BeHe₃⁹⁺ as a butterfly: a two-sided bound from Temple's inequality, with the next level bounded by Sturmians

An electron moves around these fixed nuclei, with positions (x, y, z) in bohr:
  1: charge 4 at (0, 0.058, −0.026)
  2: charge 2 at (0, −0.262, −0.026)
  3: charge 2 at (0.24, −0.102, 0.118)
  4: charge 2 at (−0.24, −0.102, 0.118)
E is the ground-state energy. In atomic units, without the constant repulsion between the nuclei, H = −∇²/2 + V, where V is the sum over the nuclei of −(charge)/(distance from the nucleus). Write Δ for ∇².
A variational calculation with many Gaussians gives E ≈ −26.111 (computed). It guides the search, but the proof does not rely on it. The task is to bound E from both sides, without a basis set. Proved bounds are rounded outwards at each step, and the window comes from the printed bounds.

Let E₁ be the next level among states that are even in x, as the lowest one is. On these states (H − E)(H − E₁) ≥ 0, as no level lies between. For a trial state with mean ⟨H⟩ < E₁ and variance σ² = ⟨H²⟩ − ⟨H⟩², that gives
  ⟨H⟩ − σ²/(E₁ − ⟨H⟩) ≤ E ≤ ⟨H⟩ (Temple's inequality).
E₁ may be replaced by a proved lower bound that is still above ⟨H⟩, but not by a variational estimate, which is too high. So first bound E₁ from below.

Let T = (k² − ∇²)/2. By the Birman–Schwinger principle, H has as many levels below −k²/2 as −kT⁻¹V has eigenvalues above k. For one nucleus of charge Z, that operator's eigenvalues are Z/n, and its eigenfunctions are the Sturmians of shell n, which are hydrogen-like orbitals that all have the exponent k. Keep the shells n ≤ N on each nucleus, and raise its other eigenvalues to Z/(N + 1). In the inner product ⟨f|T|g⟩, that gives
  −kT⁻¹V ≤ C + F,
where the number C is the sum of Z/(N + 1) over the nuclei, and F is the sum of Z(1/n − 1/(N + 1)) times the projection on each shell that is kept. F has finite rank, so its eigenvalues are those of a small matrix of the Sturmians' overlaps. These are polynomials times exponentials, such as (1 + kR) exp(−kR) for two 1s Sturmians a distance R apart. If C plus F's second largest eigenvalue on these states is at most k, then E₁ ≥ −k²/2. Each step tries one more shell on each group of nuclei, up to N = 3, and keeps the best if it gains enough. Here are the smallest such k, rounded up, as shells are added, where N is listed for the groups of nuclei {1}, {2} and {3, 4}:
  N | size of the matrix | C | k | F's two largest eigenvalues | −k²/2, rounded down
  1, 1, 1 | 3 | 5.000 | 5.8 | 2.969, 0.795 | −16.9
  2, 1, 1 | 6 | 4.333 | 5.71 | 3.641, 1.369 | −16.4
  1, 2, 1 | 6 | 4.667 | 5.66 | 3.304, 0.985 | −16.1
  1, 1, 2 | 7 | 4.333 | 5.36 | 3.677, 1.023 | −14.4 (kept)
  2, 1, 2 | 10 | 3.667 | 5.26 | 4.365, 1.587 | −13.9
  1, 2, 2 | 10 | 4.000 | 5.24 | 4.028, 1.239 | −13.8 (kept)
  1, 1, 3 | 16 | 4.000 | 5.28 | 4.019, 1.277 | −14.0
  2, 2, 2 | 13 | 3.333 | 5.1 | 4.734, 1.763 | −13.1 (kept)
  1, 3, 2 | 16 | 3.833 | 5.23 | 4.191, 1.391 | −13.7
  1, 2, 3 | 19 | 3.667 | 5.18 | 4.366, 1.509 | −13.5
One more step, not shown, raises the bound by less than 5% of its distance from the computed E, so it is not kept. At k = 5.1, the condition was verified in interval arithmetic, which proves E₁ ≥ −13.1.

Terms that are alike share a coefficient, and are written as sums:
  Σ is over all the nuclei
  Σ_B is over nucleus 2
  Σ_C is over nuclei 3 and 4
  Σ_K is over the pair (1, 2), 0.32 apart
  Σ_L is over the pairs (1, 3) and (1, 4), 0.32 apart
  Σ_M is over the pairs (2, 3) and (2, 4), 0.32 apart
  Σ_T is over the triples (1, 2, 3) and (1, 2, 4)
Inside a sum, a, b and d are the electron's distances from the first, second and third nucleus. So |∇a| = 1 and Δa = 2/a, and c = ∇a·∇b is the cosine of the angle between the directions to the two nuclei. Also r² = x² + y² + z².

Now take ψ = P, with P a combination of Slater-like functions, so that Hψ = VP − ΔP/2. The variance is the mean square of Hψ/ψ − ⟨H⟩, the deviation of the local energy. The tables of regions show where that is large, but do not steer the search. Each round scans a fixed list of functions, with exponents and constants sized from the variational calculation, skipping any that are nearly combinations of those in use. Of the candidates that do not raise ⟨H⟩ too far, it keeps the one that gives the least σ². The others shown are sampled afterwards, favouring a low σ² or ⟨H⟩ but leaving out near-ties with the one kept. These rounds are only computed, and the last state is then treated rigorously.

Using the computed E, draw an exponent at random near 0.9√(−2E), and round it. Start with equal orbitals on all the nuclei, P = Σ(exp(−7a)).
Then ⟨H⟩ ≈ −24.3 and σ² ≈ 320. Temple's correction is about 320/11 ≈ 29.

Round 1. The variance comes from these regions:
  region | probability | share of σ² | mean deviation there
  within 0.1 of nucleus 1 | 4% | 3% | within ±0.5
  within 0.1 of nucleus 2 | 4% | 25% | 26
  within 0.1 of nucleus 3 or 4 | 7% | 59% | 33
  in between | 83% | 13% | −4
  over 0.5 from every nucleus | 2% | under 0.5% | −3.3
Some of the candidates have these Laplacians:
  f = Σ_M((b − a) exp(−7b)), Δf = Σ_M((−2/a + 2/b − 28 + 14a/b − 49a + 49b + 14c) exp(−7b)).
  f = Σ_C(a exp(−10a)), Δf = Σ_C((2/a − 40 + 100a) exp(−10a)).
  f = exp(−7√(0.05 + r²)), Δf = (49r²/(0.05 + r²) + 7r²/((0.05 + r²)√(0.05 + r²)) − 21/√(0.05 + r²)) exp(−7√(0.05 + r²)).
  f = Σ_K(a² exp(−7b)), Δf = Σ_K((6 − 14a²/b + 49a² − 28ac) exp(−7b)).
  f = Σ_M((b² − a²) exp(−20b)), Δf = Σ_M((40a²/b − 120b − 400a² + 80ac + 400b²) exp(−20b)).
With the coefficients that minimize σ² for each of the 90 candidates, the results include:
  function | its coefficient | ⟨H⟩ | σ²
  Σ_M((b − a) exp(−7b)) | 1.7 | −24.86 | 143
  Σ_C(a exp(−10a)) | 6.5 | −24.25 | 116
  Σ_T(exp(−2.4a − 2.4b − 2.4d)) | 18 | −25.34 | 39.0
  exp(−7√(0.05 + r²)) | 11 | −25.98 | 40.8
  Σ_K(a² exp(−7b)) | 2.5 | −23.86 | 312
  Σ_M((b² − a²) exp(−20b)) | 3.1 | −24.74 | 164
Keep Σ_T(exp(−2.4a − 2.4b − 2.4d)). Rounded, P = Σ(exp(−7a)) + 20 Σ_T(exp(−2.4a − 2.4b − 2.4d)).
Then ⟨H⟩ ≈ −25.3 and σ² ≈ 39. Temple's correction is about 39/12 ≈ 3.3.

Round 2. The variance comes from these regions:
  region | probability | share of σ² | mean deviation there
  within 0.1 of nucleus 1 | 4% | 36% | −13
  within 0.1 of nucleus 2 | 4% | 22% | 12
  within 0.1 of nucleus 3 or 4 | 4% | 6% | 6
  in between | 86% | 36% | −0.2
  over 0.5 from every nucleus | 2% | under 0.5% | −3.0
Some of the candidates have these Laplacians:
  f = Σ_L(exp(−7a)/(1 + b)), Δf = Σ_L((−14/(a(1 + b)) + 49/(1 + b) − 2/(b(1 + b)²) + 14c/(1 + b)² + 2/(1 + b)³) exp(−7a)).
  f = Σ_L(ab exp(−10a − 10b)), Δf = Σ_L((2a/b + 2b/a − 20a(2 + c) − 20b(2 + c) + 2c + 200ab(1 + c)) exp(−10a − 10b)).
  f = Σ_M(exp(−5a − 5b)), Δf = Σ_M((−10/a − 10/b + 50 + 50c) exp(−5a − 5b)).
  f = Σ_L(b exp(−7a)), Δf = Σ_L((2/b − 14b/a + 49b − 14c) exp(−7a)).
With the coefficients that minimize σ² for each of the 89 candidates, the results include:
  function | its coefficient | ⟨H⟩ | σ²
  Σ_L(exp(−7a)/(1 + b)) | 7.9 | −25.80 | 13.4
  Σ_L(ab exp(−10a − 10b)) | −670 | −25.29 | 36.7
  Σ_M(exp(−5a − 5b)) | −4.8 | −25.92 | 13.0
  Σ_L(b exp(−7a)) | 20 | −25.96 | 9.30
Keep Σ_L(b exp(−7a)). Rounded, P = Σ(exp(−7a)) + 40 Σ_T(exp(−2.4a − 2.4b − 2.4d)) + 20 Σ_L(b exp(−7a)).
Then ⟨H⟩ ≈ −25.96 and σ² ≈ 9.3. Temple's correction is about 9.3/13 ≈ 0.72.

Round 3. The variance comes from these regions:
  region | probability | share of σ² | mean deviation there
  within 0.1 of nucleus 1 | 6% | 14% | −0.5
  within 0.1 of nucleus 2 | 3% | 30% | 8
  within 0.1 of nucleus 3 or 4 | 3% | 3% | −1.5
  in between | 86% | 53% | −0.2
  over 0.5 from every nucleus | 2% | under 0.5% | 0.3
Some of the candidates have these Laplacians:
  f = Σ_L(exp(−3.5a − 3.5b)), Δf = Σ_L((−7/a − 7/b + 24.5(1 + c)) exp(−3.5a − 3.5b)).
  f = Σ_B(a² exp(−10a)), Δf = Σ_B((6 − 60a + 100a²) exp(−10a)).
  f = x² exp(−7√(0.2 + r²))/(0.2 + r²), Δf = (2/(0.2 + r²) − 49x²/((0.2 + r²)√(0.2 + r²)) − 14x²/(0.2 + r²)² + 49r²x²/(0.2 + r²)² + 35r²x²/((0.2 + r²)²√(0.2 + r²)) + 8r²x²/(0.2 + r²)³) exp(−7√(0.2 + r²)).
  f = Σ_B(a³ exp(−7a)), Δf = Σ_B((12a − 56a² + 49a³) exp(−7a)).
  f = Σ_L((b² − a²) exp(−20b)), Δf = Σ_L((40a²/b − 120b − 400a² + 80ac + 400b²) exp(−20b)).
With the coefficients that minimize σ² for each of the 88 candidates, the results include:
  function | its coefficient | ⟨H⟩ | σ²
  Σ_L(exp(−3.5a − 3.5b)) | 79 | −26.07 | 2.70
  Σ_B(a² exp(−10a)) | 100 | −25.96 | 6.42
  exp(−7√(0.05 + r²)) | 12 | −26.02 | 4.21
  x² exp(−7√(0.2 + r²))/(0.2 + r²) | 86 | −25.97 | 8.69
  Σ_B(a³ exp(−7a)) | 76 | −25.96 | 8.33
  Σ_L((b² − a²) exp(−20b)) | −6.3 | −25.95 | 9.14
Keep Σ_L(exp(−3.5a − 3.5b)). Rounded, P = Σ(exp(−7a)) + 160 Σ_T(exp(−2.4a − 2.4b − 2.4d)) + 90 Σ_L(b exp(−7a)) + 80 Σ_L(exp(−3.5a − 3.5b)).
Then ⟨H⟩ ≈ −26.07 and σ² ≈ 2.7. Temple's correction is about 2.7/13 ≈ 0.21.

Round 4. The variance comes from these regions:
  region | probability | share of σ² | mean deviation there
  within 0.1 of nucleus 1 | 6% | 11% | −0.3
  within 0.1 of nucleus 2 | 2% | 8% | 0.1
  within 0.1 of nucleus 3 or 4 | 4% | 16% | 2.5
  in between | 86% | 64% | −0.1
  over 0.5 from every nucleus | 2% | 1% | 0.2
Some of the candidates have these Laplacians:
  f = Σ_M(exp(−3.5a − 7b)), Δf = Σ_M((−7/a − 14/b + 61.25 + 49c) exp(−3.5a − 7b)).
  f = Σ_L(exp(−1.4a − 5.6b)), Δf = Σ_L((−2.8/a − 11.2/b + 1.96(17 + 8c)) exp(−1.4a − 5.6b)).
  f = Σ_L(exp(−3.5a − 7b)), Δf = Σ_L((−7/a − 14/b + 61.25 + 49c) exp(−3.5a − 7b)).
  f = Σ_L((a² − b²) exp(−20a)), Δf = Σ_L((−120a + 40b²/a + 400a² − 400b² + 80bc) exp(−20a)).
With the coefficients that minimize σ² for each of the 87 candidates, the results include:
  function | its coefficient | ⟨H⟩ | σ²
  Σ_M(exp(−3.5a − 7b)) | −3.8 | −26.091 | 1.43
  Σ_L(exp(−1.4a − 5.6b)) | −3.1 | −26.070 | 2.32
  Σ_L(exp(−3.5a − 7b)) | −5.2 | −26.093 | 0.853
  Σ_L((a² − b²) exp(−20a)) | 12 | −26.067 | 1.98
Keep Σ_L(exp(−3.5a − 7b)). Rounded, P = Σ(exp(−7a)) + 9 Σ_T(exp(−2.4a − 2.4b − 2.4d)) + 5 Σ_L(b exp(−7a)) + 11 Σ_L(exp(−3.5a − 3.5b)) − 5 Σ_L(exp(−3.5a − 7b)).
Then ⟨H⟩ ≈ −26.093 and σ² ≈ 0.87. Temple's correction is about 0.87/13 ≈ 0.067.

Round 5. The variance comes from these regions:
  region | probability | share of σ² | mean deviation there
  within 0.1 of nucleus 1 | 6% | 14% | −0.3
  within 0.1 of nucleus 2 | 2% | 8% | 0.2
  within 0.1 of nucleus 3 or 4 | 4% | 9% | 0.9
  in between | 86% | 68% | within ±0.05
  over 0.5 from every nucleus | 2% | 1% | 0.1
Some of the candidates have these Laplacians:
  f = r² exp(−7√(0.05 + r²)), Δf = (6 + 49r⁴/(0.05 + r²) + 7r⁴/((0.05 + r²)√(0.05 + r²)) − 49r²/√(0.05 + r²)) exp(−7√(0.05 + r²)).
  f = Σ_C(a² exp(−20a)), Δf = Σ_C((6 − 120a + 400a²) exp(−20a)).
With the coefficients that minimize σ² for each of the 86 candidates, the results include:
  function | its coefficient | ⟨H⟩ | σ²
  r² exp(−7√(0.05 + r²)) | no gain (meaning under about 1%)
  Σ_C(a² exp(−20a)) | −54 | −26.095 | 0.649
  Σ_B(a² exp(−10a)) | 18 | −26.100 | 0.718
  Σ_C(a exp(−10a)) | −3.5 | −26.095 | 0.572
  Σ_M(exp(−5a − 5b)) | −1.8 | −26.100 | 0.652
Keep Σ_C(a exp(−10a)). Rounded, P = Σ(exp(−7a)) + 8.5 Σ_T(exp(−2.4a − 2.4b − 2.4d)) + 4.3 Σ_L(b exp(−7a)) + 12 Σ_L(exp(−3.5a − 3.5b)) − 6.7 Σ_L(exp(−3.5a − 7b)) − 3.5 Σ_C(a exp(−10a)).
Then ⟨H⟩ ≈ −26.096 and σ² ≈ 0.59. Temple's correction is about 0.59/13 ≈ 0.045.
One more round still finds a gain, but only five rounds were planned, so stop here.

For the last state kept, integration with interval arithmetic on boxes, with separate bounds at the nuclei and far away, gives −26.1006 ≤ ⟨H⟩ ≤ −26.0921 and σ² ≤ 0.596. Temple's correction is at most 0.596/12.9 ≤ 0.0463, which proves −26.1469 ≤ E ≤ −26.0921, a window of 0.055.